Raising a lower bound with dressed operators: 9 electrons in 7 orbitals of the radical C[CH]Cl

The radical C₂H₄Cl (SMILES C[CH]Cl, with its heavy atoms numbered from the left). Bond lengths in Å: C1–C2 1.47; C2–Cl 1.70. We keep 9 electrons in 7 localized ROHF/cc-pVDZ orbitals of the doublet, and freeze the other 24. Filled in the mean field: 1 = σ(C2–Cl), 2 = σ(C1–C2), 3 = p(Cl), 4 = p′(Cl). Half filled: 5 = p(C2). Empty: 6 = σ*(C2–Cl), 7 = σ*(C1–C2).

Let a_p and b_p remove an up and a down electron from orbital p, and E_pq = a_p†a_q + b_p†b_q. Then H = Σ h_pq E_pq + ½ Σ (pq|rs) (E_pq E_rs − δ_qr E_ps) is defined by these rounded integrals, with h_pq = h_qp and (pq|rs) = (qp|rs) = (rs|pq). Any others are set to zero. That can drop small repulsion integrals. With that and the rounding, this H is only a model of the active space. Energies are in millihartree.
h11 = −4362, h22 = −3668, h33 = −3526, h44 = −3495, h55 = −3198, h66 = −3413, h77 = −2614, h12 = −161, h13 = 2, h14 = −35, h15 = 6, h16 = −16, h17 = −1, h23 = 9, h24 = −68, h25 = −11, h26 = −113, h27 = 384, h34 = 1, h35 = −51, h36 = −2, h37 = −1, h45 = −2, h46 = −3, h47 = −9, h56 = −34, h57 = −28, h67 = 81
(11|11) = 664, (11|22) = 373, (11|33) = 451, (11|44) = 444, (11|55) = 425, (11|66) = 563, (11|77) = 373, (22|22) = 720, (22|33) = 250, (22|44) = 241, (22|55) = 462, (22|66) = 413, (22|77) = 644, (33|33) = 505, (33|44) = 459, (33|55) = 300, (33|66) = 405, (33|77) = 247, (44|44) = 527, (44|55) = 278, (44|66) = 399, (44|77) = 239, (55|55) = 521, (55|66) = 449, (55|77) = 449, (66|66) = 551, (66|77) = 412, (77|77) = 630
(12|12) = 11, (13|13) = 38, (14|14) = 32, (15|15) = 21, (16|16) = 131, (17|17) = 13, (25|25) = 38, (26|26) = 22, (27|27) = 148, (34|34) = 28, (35|35) = 34, (36|36) = 19, (46|46) = 19, (56|56) = 27, (57|57) = 27, (67|67) = 25
(11|12) = 21, (11|16) = 12, (11|24) = 13, (11|26) = 32, (11|27) = −81, (11|35) = 15, (11|56) = 12, (11|57) = 10, (11|67) = −10, (22|14) = 16, (22|16) = 103, (22|17) = −28, (22|24) = −12, (22|26) = −13, (22|27) = −16, (22|35) = 57, (22|47) = −21, (22|56) = −14, (22|57) = −10, (33|16) = −74, (33|26) = 21, (33|27) = −35, (33|35) = −50, (33|47) = 15, (33|56) = 11, (33|67) = −11, (44|16) = −85, (44|17) = 10, (44|26) = 20, (44|27) = −30, (44|35) = −45, (44|47) = 20, (44|56) = 12, (44|67) = −11, (55|12) = 13, (55|15) = 18, (55|16) = 101, (55|25) = 18, (55|27) = −99, (55|35) = 61, (55|47) = −10, (55|67) = 14, (66|12) = 16, (66|16) = 54, (66|26) = 19, (66|27) = −98, (66|35) = 21, (77|14) = 10, (77|16) = 103, (77|17) = −23, (77|24) = −10, (77|26) = −11, (77|35) = 54, (77|47) = −21, (77|56) = −11
(12|16) = 11, (12|26) = 14, (12|27) = −14, (12|67) = −12, (13|15) = 13, (13|25) = 10, (13|36) = −19, (13|56) = 16, (14|46) = −21, (15|16) = 10, (15|25) = 14, (15|56) = 20, (16|27) = −41, (16|35) = 48, (16|47) = −13, (17|26) = −10, (17|67) = 15, (25|56) = 11, (25|57) = −27, (26|67) = −20, (27|35) = −17

E₀ is the lowest energy of this finite-basis H for 9 electrons with total spin 1/2. ⟨H⟩ is linear in the moments γ_pq = ⟨E_pq⟩ and Γ(pq|rs) = ⟨E_pq E_rs⟩ − δ_qr γ_ps, the spin-free one- and two-electron reduced density matrices (RDMs). As H is real, we can take the state to be real, with γ_pq = γ_qp and Γ(pq|rs) = Γ(rs|pq) = Γ(qp|sr). Minimizing ⟨H⟩ over all values of the moments that meet a chosen set of necessary conditions is a semidefinite program, and gives a lower bound (the variational 2-RDM method, or bootstrap).

Our operators are the excitations E_pq, the triplet excitations M_pq = √6 b_p†a_q, the singlet pairs S_pq = b_q a_p + b_p a_q, the triplet pairs T_pq = √6 a_q a_p, the hole pairs S† and T†, and c_p = √2 a_p and c†. The square roots only clear fractions. Averaging a state over all directions of its spin leaves γ and Γ unchanged, so we always do so, for trial states too. Then γ and Γ determine the averages of our operators' products. Normal ordering gives
⟨S_pq†S_rs⟩ = Γ(pr|qs) + Γ(ps|qr)
⟨T_pq†T_rs⟩ = Γ(pr|qs) − Γ(ps|qr)
For holes, add 2δ_pq w_rs + 2δ_rs w_pq − δ_ps w_rq − δ_rq w_ps to each Γ(pq|rs), where w = δ − γ.

The N-representability conditions that we impose are:
- Sum rules, two for the number of electrons and one for the total spin: Σ γ_pp = 9, Σ_r Γ(pq|rr) = 8γ_pq and Σ Γ(pq|qp) = −24.
- Box bounds: 0 ≤ γ_pp ≤ 2, 0 ≤ Γ(pp|qq) ≤ 4, and any other γ is within ±1 and Γ within ±2.
- ⟨A†A⟩ ≥ 0 for each single operator A above.
- The square O†O has ⟨O†O⟩ ≥ 0 for every real combination O of the operators in a chosen basis, so that their moment matrix ⟨A†B⟩ is positive semidefinite. It has a block for each type of operator, and the constant 1 counts as type E. Complete blocks give the P (S, T), Q (S†, T†) and G (E, M) conditions.

This H is small enough to diagonalize, so we do that first. To make a trial state, we take the main kets of the exact lowest state, and optimize and round their amplitudes. This trial state, which we don't normalize, gives an upper bound. In its kets, pq creates the singlet pair a_p†b_q† + a_q†b_p†, pp creates a_p†b_p†, and a lone p creates a_p†.
ψ = 200|11 22 33 44 5⟩ − 15|11 33 44 77 5⟩ − 15|22 33 44 66 5⟩ + 9|11 22 33 44 7⟩ + 8|22 33 44 55 1⟩ − 7|11 33 44 57 2⟩ + 7|16 22 44 55 3⟩ − 6|15 22 33 44 6⟩ − 5|11 22 44 55 3⟩ + 4|17 22 33 44 5⟩ − 3|11 22 33 66 5⟩ − 3|11 22 44 66 5⟩ + 2|11 22 33 47 5⟩ − 2|11 27 33 44 5⟩ − 2|11 27 44 55 3⟩ + 2|11 33 44 56 2⟩ − 2|11 33 44 66 5⟩ − 2|12 33 44 67 5⟩ − 2|16 22 33 44 5⟩ + 2|16 27 33 44 5⟩ − |12 33 44 66 5⟩ + |16 22 33 47 5⟩ − |22 44 55 66 3⟩ + |33 44 66 77 5⟩
Its energy is U ≈ −19426.644, and its correlation energy, counted from its first ket, is 34. The orbitals hold 1.98, 1.99, 2.00, 2.00, 1.00, 0.02 and 0.02 electrons, each rounded separately. By the gap we mean U minus the lower bound, and by a gain or loss a rise or fall of the lower bound. We also solve with complete blocks beforehand, and use that bound and E₀ to judge our progress and decide when to stop.

We start with these operators in the basis:
Complete blocks: E, M
The bound is then −19444.45.

The solver's cost grows with the size of the moment matrix, so here we add dressed operators: fixed combinations of up to 7 terms, each of which takes only one row. To find candidates, we take the matrix that each block would have if it were complete, as 1 − θ times its value at the minimizer plus θ times its value in ψ. We search it for small submatrices with a negative eigenvalue, and round the lowest eigenvectors of the most promising. There are three ways to use each: imposing only its own square, adding it to the basis as one operator, so that it can mix with the others in its block, and adding each of its terms separately. Each way includes the one before. At each step we try each candidate as one operator, and keep the one that gains most. Afterwards we compare the three ways for the winner and a random sample of the others. Choices are made before rounding, and ties or very near ties are broken arbitrarily. Gains, losses and computed bounds follow from the rounded gaps, so a very small gain or loss shows as zero. Moments, matrix entries, weights and other diagnostics are each rounded from unrounded values, so they can disagree in the last digits, or show as zero when small. Numbers are computed in floating point unless they are called proved. Proved bounds are rounded outwards, and the windows between them come from the printed numbers, as do percentages. By the minimizer we mean the optimal moments, taken near their analytic centre if they aren't unique.

The dual solution is a certificate: it writes ⟨H⟩ as the bound plus nonnegative terms, such as weighted squares. A term's slack is its value in ψ, so the slacks add up to the gap and show where the bound, or ψ, falls short. In a tight certificate, an operator's square can therefore have a large weight only if the operator nearly annihilates ψ. A certificate's split into squares isn't unique, so squares that we quote in different places can come from different splits.

Step 1. The gap is 17.81. We try 16 candidates, and show 5.
Terms with most slack, taking at most one from each block: the square of E25 − 0.72 E57 + 0.67 E56 − 1.01 + … with weight 71 has 2.0; the square of M25 − 0.73 M57 + 0.5 M56 + 0.5 M15 + … with weight 20 has 1.5.
The off-diagonal moments that lower the minimizer's energy most, relative to ψ, are Γ(27|27) = −0.20 (−0.15 in ψ; coefficient 148 in ⟨H⟩, counting every term with this moment), Γ(16|16) = −0.19 (−0.15 in ψ; coefficient 131 in ⟨H⟩), Γ(35|44) = 0.10 (0.05 in ψ; coefficient −90 in ⟨H⟩) and Γ(26|26) = −0.18 (−0.02 in ψ; coefficient 22 in ⟨H⟩).
The minimizer has Γ(56|56) = −0.08 (0.00 in ψ; coefficient 27 in ⟨H⟩), Γ(57|57) = −0.08 (0.00 in ψ; coefficient 27 in ⟨H⟩), Γ(55|55) = 0.03, Γ(66|66) = 0.03, Γ(67|67) = 0.00 and Γ(77|77) = 0.02. For O = S55 + 0.7 S66 + 0.7 S77,
⟨O†O⟩ = 2Γ(55|55) + 0.98Γ(66|66) + 0.98Γ(77|77) + 2.8Γ(56|56) + 2.8Γ(57|57) + 1.96Γ(67|67) = 0.06 + 0.03 + 0.02 − 0.22 − 0.22 + 0.00 = −0.33, against 0.045 in ψ.
θ | O | ⟨O†O⟩ | in ψ | gain from its square | as one operator | as separate terms
0 | S55 + 0.7 S66 + 0.7 S77 | −0.33 | 0.045 | 1.04 | 1.04 | 1.04
0 | S55† + 0.7 S22† + 0.7 S33† + 0.6 S11† + 0.2 S66† + 0.1 S77† | −0.84 | 0.093 | 3.88 | 3.88 | 6.25
0.7 | S33† + 0.9 S55† | −0.33 | 0.007 | 1.32 | 1.32 | 1.40
0 | S55† + 0.9 S22† | −0.27 | 0.026 | 0.83 | 0.83 | 0.83
0 | T16† + 0.2 T26† − 0.06 T56† | −0.014 | 0.0091 | 0.46 | 0.46 | 0.67
We keep S55† + 0.7 S22† + 0.7 S33† + 0.6 S11† + 0.2 S66† + 0.1 S77†. To see why S22† and S77† go together, note that S22†|11 33 44 77 5⟩ = S77†|11 22 33 44 5⟩. These kets have amplitudes −15 and 200 in ψ, so they cancel in S22† + 0.075 S77†. Its square averages to 0.00054 in ψ, against 0.022 for S22† alone.

Step 2. The gap is 13.93. We try 10 candidates, and show 5.
Slack in each block or other part of the certificate, leaving out any that rounds to zero: single operators 0.7, E 8.0, M 4.4, S† 0.8.
The minimizer has Γ(57|57) = −0.074 (0.00 in ψ; coefficient 27 in ⟨H⟩), Γ(55|55) = 0.01 and Γ(77|77) = 0.02. For O = S55 + S77,
⟨O†O⟩ = 2Γ(55|55) + 2Γ(77|77) + 4Γ(57|57) = 0.02 + 0.04 − 0.30 = −0.24, against 0.041 in ψ.
θ | O | ⟨O†O⟩ | in ψ | gain from its square | as one operator | as separate terms
0 | S55 + 0.9 S77 + 0.8 S66 + 0.1 S11 + 0.1 S22 | −0.52 | 0.030 | 1.68 | 1.68 | 2.40
0 | S55 + S77 | −0.24 | 0.041 | 0.67 | 0.67 | 0.67
0.7 | S55 + S77 + 0.9 S66 + 0.1 S11 + 0.1 S22 | −0.59 | 0.027 | 1.70 | 1.70 | 2.40
0 | S55† + 0.8 S12† − 0.7 S11† | −0.24 | 0.022 | 0.53 | 1.32 | 1.77
0 | T16† − 0.06 T56† | −0.012 | 0.0066 | 0.49 | 0.49 | 0.66
We keep S55 + S77 + 0.9 S66 + 0.1 S11 + 0.1 S22. Note that S77|11 33 44 77 5⟩ = S22|11 22 33 44 5⟩. These kets have amplitudes −15 and 200 in ψ, so they cancel in S77 + 0.075 S22. Its square averages to 0.00021 in ψ, against 0.022 for S77 alone.

Step 3. The gap is 12.23. We try 16 candidates, and show 5.
Terms with most slack: the square of E25 + 0.79 E15 + 0.77 E31 − 1.07 + … with weight 41 has 1.3; the square of S55† + 0.7 S22† + 0.7 S33† + 0.6 S11† + … with weight 8.5 has 0.8; the square of M22 − 0.95 M77 + 0.69 M27 − 0.48 M26 + … with weight 18 has 0.7.
Off the diagonal, the energy is lowered most by Γ(27|27) = −0.177 (−0.147 in ψ; coefficient 148 in ⟨H⟩), Γ(16|16) = −0.176 (−0.147 in ψ; coefficient 131 in ⟨H⟩) and Γ(26|26) = −0.14 (−0.02 in ψ; coefficient 22 in ⟨H⟩).
The minimizer has Γ(15|25) = −0.05 (0.00 in ψ; coefficient 28 in ⟨H⟩) and Γ(15|15) = 0.04 (0.00 in ψ; coefficient 21 in ⟨H⟩). For A = S55†, B = S12† and C = S11†,
⟨A†A⟩ = 4 − 4γ55 + 2Γ(55|55) = 0.02
⟨A†B⟩ = 2Γ(15|25) = −0.11, ⟨B†B⟩ = 2 − γ11 − γ22 + Γ(11|22) + Γ(12|21) = 0.01
⟨A†C⟩ = 2Γ(15|15) = 0.08, ⟨B†C⟩ = −2γ12 + 2Γ(11|12) = 0.00, ⟨C†C⟩ = 4 − 4γ11 + 2Γ(11|11) = 0.02
So O = A + 0.8B − 0.6C has ⟨O†O⟩ = −0.24, against 0.019 in ψ.
θ | O | ⟨O†O⟩ | in ψ | gain from its square | as one operator | as separate terms
0 | S55 + 0.8 S67 − 0.5 S66 − 0.1 S11 + 0.1 S15 | −0.081 | 0.031 | 0.07 | 0.21 | 0.74
0 | S55† + 0.8 S12† − 0.6 S11† | −0.24 | 0.019 | 0.65 | 1.06 | 1.58
0 | S44† + 0.04 S66† | −0.0072 | 0.0025 | 0.31 | 0.31 | 0.49
0 | T27 − 0.11 T17 + 0.1 T26 − 0.05 T25 + 0.023 T12 − 0.01 T24 | −0.00015 | 0.0052 | 0.00 | 0.00 | 0.00
0 | T16† + 0.2 T26† − 0.06 T56† | −0.014 | 0.0091 | 0.52 | 0.52 | 0.73
We keep S55† + 0.8 S12† − 0.6 S11†. Since S11† puts an electron into the nearly full σ(C2–Cl), it nearly annihilates ψ, and its square averages to only 0.022 there.

Step 4. The gap is 11.17. We try 17 candidates, and show 6.
The minimizer has Γ(15|25) = −0.022 (0.000 in ψ; coefficient 28 in ⟨H⟩), γ11 = 1.979, γ22 = 1.982, γ55 = 1.001, Γ(11|22) = 3.931, Γ(12|21) = −1.963 and Γ(55|55) = 0.012. For O = S12† + 0.9 S55†,
⟨O†O⟩ = [2 − γ11 − γ22 + Γ(11|22) + Γ(12|21)] + 0.81[4 − 4γ55 + 2Γ(55|55)] + 3.6Γ(15|25) = 0.007 + 0.016 − 0.079 = −0.056, against 0.0083 in ψ.
θ | O | ⟨O†O⟩ | in ψ | gain from its square | as one operator | as separate terms
0 | S55 + 0.7 S67 − 0.5 S66 + 0.3 S77 + 0.1 S15 | −0.052 | 0.021 | 0.02 | 0.03 | 0.30
0.7 | S55 + S67 − 0.8 S66 + 0.1 S15 − 0.06 S11 | −0.069 | 0.016 | 0.02 | 0.03 | 0.33
0 | S12† + 0.9 S55† | −0.056 | 0.0083 | 0.08 | 0.51 | 0.52
0 | S11† + S44† + 0.1 S66† | −0.050 | 0.0009 | 0.57 | 0.84 | 1.47
0.7 | T16† − 0.05 T56† − 0.02 T67† | −0.015 | 0.0036 | 0.98 | 0.98 | 1.04
0 | T16† + 0.3 T35† − 0.1 T56† − 0.02 T67† | −0.014 | 0.014 | 0.26 | 0.26 | 1.09
We keep T16† − 0.05 T56† − 0.02 T67†. Since T16† puts an electron into the nearly full σ(C2–Cl), it nearly annihilates ψ, and its square averages to only 0.010 there.

Step 5. The gap is 10.19. We try 17 candidates, and show 5.
The minimizer has Γ(46|46) = −0.07 (−0.03 in ψ; coefficient 19 in ⟨H⟩). For A = S44† and B = S66†,
⟨A†A⟩ = 4 − 4γ44 + 2Γ(44|44) = 0
⟨A†B⟩ = 2Γ(46|46) = −0.15, ⟨B†B⟩ = 4 − 4γ66 + 2Γ(66|66) = 3.94
So O = A + 0.04B has ⟨O†O⟩ = −0.0057, against 0.0025 in ψ.
θ | O | ⟨O†O⟩ | in ψ | gain from its square | as one operator | as separate terms
0 | S44† + 0.04 S66† | −0.0057 | 0.0025 | 0.17 | 0.35 | 0.93
0 | S55† + 0.8 S11† + 0.5 S12† + 0.5 S44† − 0.4 S13† + 0.1 S66† | −0.17 | 0.014 | 0.08 | 0.70 | 1.47
0 | T27 − 0.2 T16 − 0.1 T17 + 0.1 T26 − 0.05 T25 + 0.02 T12 − 0.01 T24 | −0.0016 | 0.0050 | 0.01 | 0.01 | 0.01
0 | T27 − 0.2 T16 − 0.05 T25 + 0.02 T12 − 0.01 T24 | −0.0010 | 0.0047 | 0.00 | 0.00 | 0.00
0.7 | T13† + T34† − 0.6 T23† − 0.04 T56† | −0.0042 | 0.00034 | 0.00 | 0.01 | 0.06
We keep S55† + 0.8 S11† + 0.5 S12† + 0.5 S44† − 0.4 S13† + 0.1 S66†. Note that S11†|22 33 44 66 5⟩ = S66†|11 22 33 44 5⟩. These kets have amplitudes −15 and 200 in ψ, so they cancel in S11† + 0.075 S66†. Its square averages to 0.00033 in ψ, against 0.022 for S11† alone.

Step 6. The gap is 9.49. We try 16 candidates, and show 5.
Slack by part: single operators 0.1, E 4.9, M 3.0, S 0.1, S† 1.0, T† 0.4.
θ | O | ⟨O†O⟩ | in ψ | gain from its square | as one operator | as separate terms
0.7 | S77 + 0.9 S66 + 0.1 S11 + 0.1 S22 | −0.045 | 0.0076 | 0.30 | 0.36 | 0.46
0 | S66 + 0.7 S77 − 0.3 S55 + 0.1 S11 + 0.1 S22 | −0.047 | 0.013 | 0.24 | 0.34 | 0.46
0.7 | S66 + 0.8 S77 − 0.2 S55 + 0.1 S11 + 0.1 S22 + 0.02 S44 | −0.050 | 0.0088 | 0.31 | 0.36 | 0.47
0.7 | S44† − 0.8 S55† | −0.095 | 0.0059 | 0.06 | 0.19 | 0.31
0.7 | T13† − 0.4 T23† − 0.04 T56† | −0.0024 | 0.00028 | 0.01 | 0.02 | 0.06
We keep S77 + 0.9 S66 + 0.1 S11 + 0.1 S22. Note that S66|22 33 44 66 5⟩ = S11|11 22 33 44 5⟩. These kets have amplitudes −15 and 200 in ψ, so they cancel in S66 + 0.075 S11. Its square averages to 0.0026 in ψ, against 0.024 for S66 alone.

Step 7. The gap is 9.13. We try 16 candidates, and show 5.
Terms with most slack: the square of E25 + 0.7 E22 + 0.63 E77 − 2.04 + … with weight 41 has 0.9; the square of S55† + 0.72 S11† + 0.52 S22† + 0.52 S33† + … with weight 14 has 0.9; the square of M77 − 0.79 M27 − 0.74 M22 + 0.38 M16 + … with weight 32 has 0.8.
Off the diagonal, the energy is lowered most by Γ(27|27) = −0.170 (−0.147 in ψ; coefficient 148 in ⟨H⟩), Γ(16|35) = −0.094 (−0.068 in ψ; coefficient 96 in ⟨H⟩), Γ(26|26) = −0.10 (−0.02 in ψ; coefficient 22 in ⟨H⟩) and γ27 = 0.0122 (0.0143 in ψ; coefficient 768 in ⟨H⟩).
For A = S33† and B = S66†,
⟨A†A⟩ = 4 − 4γ33 + 2Γ(33|33) = 0
⟨A†B⟩ = 2Γ(36|36) = −0.114, ⟨B†B⟩ = 4 − 4γ66 + 2Γ(66|66) = 3.94
So O = A + 0.03B has ⟨O†O⟩ = −0.0033, against 0.00092 in ψ.
θ | O | ⟨O†O⟩ | in ψ | gain from its square | as one operator | as separate terms
0.7 | S44† − 0.8 S55† | −0.086 | 0.0059 | 0.05 | 0.19 | 0.30
0 | S55† − 0.8 S44† + 0.7 S22† − 0.4 S33† + 0.1 S77† | −0.19 | 0.018 | 0.14 | 0.20 | 1.23
0 | S44† − 0.9 S55† | −0.10 | 0.007 | 0.05 | 0.18 | 0.30
0 | S22† + 0.7 S11† + 0.1 S66† + 0.1 S77† | −0.022 | 0.0087 | 0.19 | 0.35 | 0.76
0 | S33† + 0.03 S66† | −0.0033 | 0.00092 | 0.07 | 0.20 | 0.61
We keep S22† + 0.7 S11† + 0.1 S66† + 0.1 S77†.

Step 8. The gap is 8.78. We try 17 candidates, and show 5.
The minimizer has Γ(35|35) = −0.017 (0.000 in ψ; coefficient 34 in ⟨H⟩). For A = S33† and B = S55†,
⟨A†A⟩ = 4 − 4γ33 + 2Γ(33|33) = 0
⟨A†B⟩ = 2Γ(35|35) = −0.033, ⟨B†B⟩ = 4 − 4γ55 + 2Γ(55|55) = 0.006
So O = A + 0.9B has ⟨O†O⟩ = −0.055, against 0.0073 in ψ.
θ | O | ⟨O†O⟩ | in ψ | gain from its square | as one operator | as separate terms
0 | S33† + 0.9 S55† | −0.055 | 0.0073 | 0.28 | 0.37 | 0.65
0 | S44† − 0.9 S55† | −0.092 | 0.0073 | 0.05 | 0.21 | 0.35
0 | S33† + 0.03 S66† | −0.0036 | 0.00092 | 0.08 | 0.56 | 0.64
0 | T27 − 0.4 T16 − 0.05 T25 + 0.02 T12 | −0.0025 | 0.0059 | 0.02 | 0.02 | 0.02
0.7 | T13† + T36† − 0.7 T23† + 0.5 T15† | −0.0086 | 0.0013 | 0.02 | 0.02 | 0.09
We keep S33† + 0.03 S66†. Note that S33†|11 22 44 66 5⟩ = S66†|11 22 33 44 5⟩. These kets have amplitudes −3 and 200 in ψ, so they cancel in S33† + 0.015 S66†. Its square averages to 0.000011 in ψ, against 0.00088 for S33† alone.

Step 9. The gap is 8.22. We try 17 candidates, and show 5.
For A = S55† and B = S57†,
⟨A†A⟩ = 4 − 4γ55 + 2Γ(55|55) = 0.001
⟨A†B⟩ = −2γ57 + 2Γ(55|57) = −0.101, ⟨B†B⟩ = 2 − γ55 − γ77 + Γ(55|77) + Γ(57|75) = 0.99
So O = A + 0.1B has ⟨O†O⟩ = −0.0093, against 0.00024 in ψ.
θ | O | ⟨O†O⟩ | in ψ | gain from its square | as one operator | as separate terms
0.7 | S67 + 0.5 S55 + 0.2 S66 + 0.04 S15 − 0.03 S12 + 0.02 S11 − 0.02 S35 | −0.011 | 0.0030 | 0.01 | 0.03 | 0.05
0.7 | S44† − 0.9 S55† | −0.12 | 0.007 | 0.11 | 0.22 | 0.30
0 | S55† + 0.1 S57† | −0.0093 | 0.00024 | 0.10 | 0.20 | 0.25
0 | T27 − 0.5 T16 − 0.05 T25 + 0.02 T12 | −0.0053 | 0.0064 | 0.07 | 0.07 | 0.08
0 | T16† − 0.6 T27† + 0.5 T35† + 0.1 T26† − 0.03 T56† | −0.013 | 0.0073 | 0.20 | 0.38 | 0.44
We keep T16† − 0.6 T27† + 0.5 T35† + 0.1 T26† − 0.03 T56†.

Step 10. The gap is 7.84. We try 16 candidates, and show 5.
The minimizer has Γ(45|45) = 0.034 (0.000 in ψ; coefficient 0 in ⟨H⟩), γ44 = 1.997, γ55 = 1.007, Γ(44|44) = 1.994 and Γ(55|55) = 0.014. For O = S44† − S55†,
⟨O†O⟩ = [4 − 4γ44 + 2Γ(44|44)] + [4 − 4γ55 + 2Γ(55|55)] − 4Γ(45|45) = 0.000 + 0.000 − 0.136 = −0.136, against 0.009 in ψ.
θ | O | ⟨O†O⟩ | in ψ | gain from its square | as one operator | as separate terms
0 | S67 + 0.9 S55 + 0.9 S66 − 0.7 S27 + 0.1 S11 + 0.1 S15 + 0.04 S22 | −0.026 | 0.023 | 0.01 | 0.02 | 0.12
0 | S44† − S55† | −0.14 | 0.009 | 0.11 | 0.20 | 0.29
0 | S44† + 0.03 S66† | −0.0038 | 0.00092 | 0.15 | 0.28 | 0.31
0.7 | S44† − 0.9 S55† | −0.12 | 0.007 | 0.11 | 0.20 | 0.29
0 | S55† + 0.8 S12† | −0.029 | 0.0091 | 0.04 | 0.13 | 0.18
We keep S44† + 0.03 S66†.

Step 11. The gap is 7.56. We try 16 candidates, and show 5.
The minimizer has γ55 = 1.007 (1.003 in ψ) and Γ(15|35) = 0.004 (0.000 in ψ; coefficient 0 in ⟨H⟩). For A = S55†, B = S13† and C = S57†,
⟨A†A⟩ = 4 − 4γ55 + 2Γ(55|55) = 0.001
⟨A†B⟩ = 2Γ(15|35) = 0.008, ⟨B†B⟩ = 2 − γ11 − γ33 + Γ(11|33) + Γ(13|31) = 0.001
⟨A†C⟩ = −2γ57 + 2Γ(55|57) = −0.10, ⟨B†C⟩ = Γ(15|37) + Γ(17|35) = 0.02, ⟨C†C⟩ = 2 − γ55 − γ77 + Γ(55|77) + Γ(57|75) = 0.98
So O = A − 0.6B + 0.1C has ⟨O†O⟩ = −0.021, against 0.0007 in ψ.
θ | O | ⟨O†O⟩ | in ψ | gain from its square | as one operator | as separate terms
0 | S55† + 0.1 S57† | −0.010 | 0.0002 | 0.13 | 0.22 | 0.25
0 | S55† − 0.6 S13† + 0.1 S57† | −0.021 | 0.0007 | 0.01 | 0.05 | 0.31
0 | S55† + 0.7 S25† | −0.0085 | 0.0064 | 0.06 | 0.12 | 0.14
0 | T13† − 0.6 T23† − 0.3 T25† + 0.2 T37† − 0.06 T56† | −0.0089 | 0.0033 | 0.05 | 0.05 | 0.06
0.7 | T13† − 0.6 T23† − 0.04 T56† | −0.0053 | 0.00034 | 0.03 | 0.03 | 0.04
We keep S55† + 0.1 S57†.

Step 12. The gap is 7.34. We try 14 candidates, and show 5.
The minimizer has Γ(33|35) = 0.033 (0.024 in ψ; coefficient −100 in ⟨H⟩). For A = S33†, B = S35† and C = S16†,
⟨A†A⟩ = 4 − 4γ33 + 2Γ(33|33) = 0.003
⟨A†B⟩ = −2γ35 + 2Γ(33|35) = 0.0071, ⟨B†B⟩ = 2 − γ33 − γ55 + Γ(33|55) + Γ(35|53) = 0.003
⟨A†C⟩ = 2Γ(13|63) = 0.004, ⟨B†C⟩ = Γ(13|65) + Γ(15|63) = −0.002, ⟨C†C⟩ = 2 − γ11 − γ66 + Γ(11|66) + Γ(16|61) = 0.011
So O = A − 0.9B − 0.4C has ⟨O†O⟩ = −0.010, against 0.0016 in ψ.
θ | O | ⟨O†O⟩ | in ψ | gain from its square | as one operator | as separate terms
0 | S34† + S55† + 0.1 S57† | −0.017 | 0.0002 | 0.01 | 0.02 | 0.04
0.7 | S34† + 0.9 S55† + 0.1 S57† | −0.015 | 0.0005 | 0.01 | 0.02 | 0.04
0 | S33† − 0.9 S35† − 0.4 S16† | −0.010 | 0.0016 | 0.08 | 0.18 | 0.24
0.7 | T13† − 0.6 T23† − 0.1 T25† + 0.1 T37† − 0.04 T56† | −0.0067 | 0.00041 | 0.04 | 0.04 | 0.07
0 | T13† − 0.6 T23† − 0.3 T25† + 0.2 T37† − 0.05 T56† | −0.0085 | 0.0022 | 0.05 | 0.05 | 0.07
We keep S33† − 0.9 S35† − 0.4 S16†.

Step 13. The gap is 7.16. We try 11 candidates, and show 5.
The minimizer has Γ(12|67) = 0.005 (0.001 in ψ; coefficient −24 in ⟨H⟩) and γ77 = 0.021 (0.017 in ψ). For A = S27†, B = S16† and C = S26†,
⟨A†A⟩ = 2 − γ22 − γ77 + Γ(22|77) + Γ(27|72) = 0.0008
⟨A†B⟩ = Γ(12|67) + Γ(17|62) = 0.0073, ⟨B†B⟩ = 2 − γ11 − γ66 + Γ(11|66) + Γ(16|61) = 0.011
⟨A†C⟩ = −γ67 + Γ(22|67) + Γ(26|72) = 0.001, ⟨B†C⟩ = −γ12 + Γ(12|66) + Γ(16|62) = −0.003, ⟨C†C⟩ = 2 − γ22 − γ66 + Γ(22|66) + Γ(26|62) = 0.01
So O = A − 0.5B − 0.2C has ⟨O†O⟩ = −0.0044, against 0.0051 in ψ.
θ | O | ⟨O†O⟩ | in ψ | gain from its square | as one operator | as separate terms
0 | S55 + 0.9 S67 + 0.3 S66 + 0.1 S15 | −0.015 | 0.018 | 0.00 | 0.02 | 0.02
0.7 | S67 + 0.6 S55 + 0.4 S66 + 0.05 S15 + 0.03 S11 − 0.03 S12 − 0.03 S35 | −0.014 | 0.0044 | 0.00 | 0.02 | 0.04
0 | S27† − 0.5 S16† | −0.0036 | 0.0047 | 0.03 | 0.09 | 0.15
0 | S55† − 0.6 S13† + 0.6 S34† + 0.5 S14† + 0.4 S23† + 0.1 S57† | −0.027 | 0.0008 | 0.00 | 0.02 | 0.09
0 | S27† − 0.5 S16† − 0.2 S26† | −0.0044 | 0.0051 | 0.05 | 0.11 | 0.17
We keep S27† − 0.5 S16† − 0.2 S26†.

Step 14. The gap is 7.05. We try 14 candidates, and show 6.
For A = T13† and B = T56†,
⟨A†A⟩ = 6 − 3γ11 − 3γ33 + Γ(11|33) − Γ(13|31) = 0.0021
⟨A†B⟩ = Γ(15|36) − Γ(16|35) = 0.132, ⟨B†B⟩ = 6 − 3γ55 − 3γ66 + Γ(55|66) − Γ(56|65) = 2.96
So O = A − 0.04B has ⟨O†O⟩ = −0.0037, against 0.00023 in ψ.
θ | O | ⟨O†O⟩ | in ψ | gain from its square | as one operator | as separate terms
0 | S66 + S77 − 0.5 S27 + 0.4 S16 + 0.3 S55 + 0.13 S22 + 0.1 S11 | −0.011 | 0.015 | 0.10 | 0.11 | 0.15
0.7 | S77 + 0.8 S66 + 0.3 S16 + 0.09 S22 + 0.06 S11 + 0.01 S33 + 0.01 S44 | −0.0052 | 0.0012 | 0.03 | 0.09 | 0.15
0 | S34† + S55† + 0.1 S57† | −0.014 | 0.0002 | 0.00 | 0.01 | 0.04
0 | T27 − 0.1 T16 − 0.05 T25 − 0.04 T17 + 0.023 T12 − 0.01 T24 | −0.00017 | 0.0048 | 0.00 | 0.00 | 0.00
0 | T13† − 0.04 T56† | −0.0037 | 0.00023 | 0.07 | 0.07 | 0.07
0 | T13† − 0.4 T23† − 0.05 T56† | −0.0061 | 0.00091 | 0.07 | 0.07 | 0.10
We keep S66 + S77 − 0.5 S27 + 0.4 S16 + 0.3 S55 + 0.13 S22 + 0.1 S11.

With 14 dressed operators, the bound is −19433.58 and the gap is 6.94. We stop here to keep the program small. The operators' squares alone would leave a gap of 8.80, and their separate terms (27 operators) would leave 6.68.
For comparison, a greedy search with up to 14 plain operators, which also adds many operators at once and prunes them, picks these, with the gap after each: S11†, S22†, S33†, S44†, S55†, S66† and S77† → 10.82; S55, S66 and S77 → 9.74; S12† → 9.26; S11 and S22 → 8.65. It takes one more step, to a gap of 8.54 with 14 operators added in all, but we undo it because it gains less per operator than this search's threshold for a last step, about 1.4% of the gap. For the dressed operators the threshold was 0.5%, so the comparison isn't on equal terms.

Completing every block, which gives all of P, Q and G, would leave a gap of 5.60. Adding the T1 and T2 conditions as well, ⟨O†O + OO†⟩ ≥ 0 for every cubic O, would leave 1.115.

The sum-of-squares certificate for the conditions that we chose, rounded to rational numbers and verified in exact arithmetic, proves E₀ ≥ −19433.59. These are some of its main squares:
weight | operator | slack
379 | E16 + 0.37 E55 + 0.37 E22 − 1.33 + … | 0.5
320 | E22 + 0.98 E77 + 0.26 E55 − 2.27 + … | 0.5
277 | E27 + 0.18 E47 − 0.15 E66 + 0.31 + … | 0.2
162 | M27 − 0.13 M16 − 0.11 M22 − 0.11 M35 + … | 0.4
76 | M16 + 0.26 M35 − 0.26 M66 + 0.16 M44 + … | 0.3
68 | E31 + 0.88 E56 + 0.26 E15 − 0.72 + … | 0.4

With the trial state, we have proved −19433.59 ≤ E₀ ≤ −19426.64, a window of 6.95, or 20% of ψ's correlation energy. Our earlier diagonalization gave E₀ ≈ −19427.39, so the lower bound is off by 6.20 and the upper by 0.75.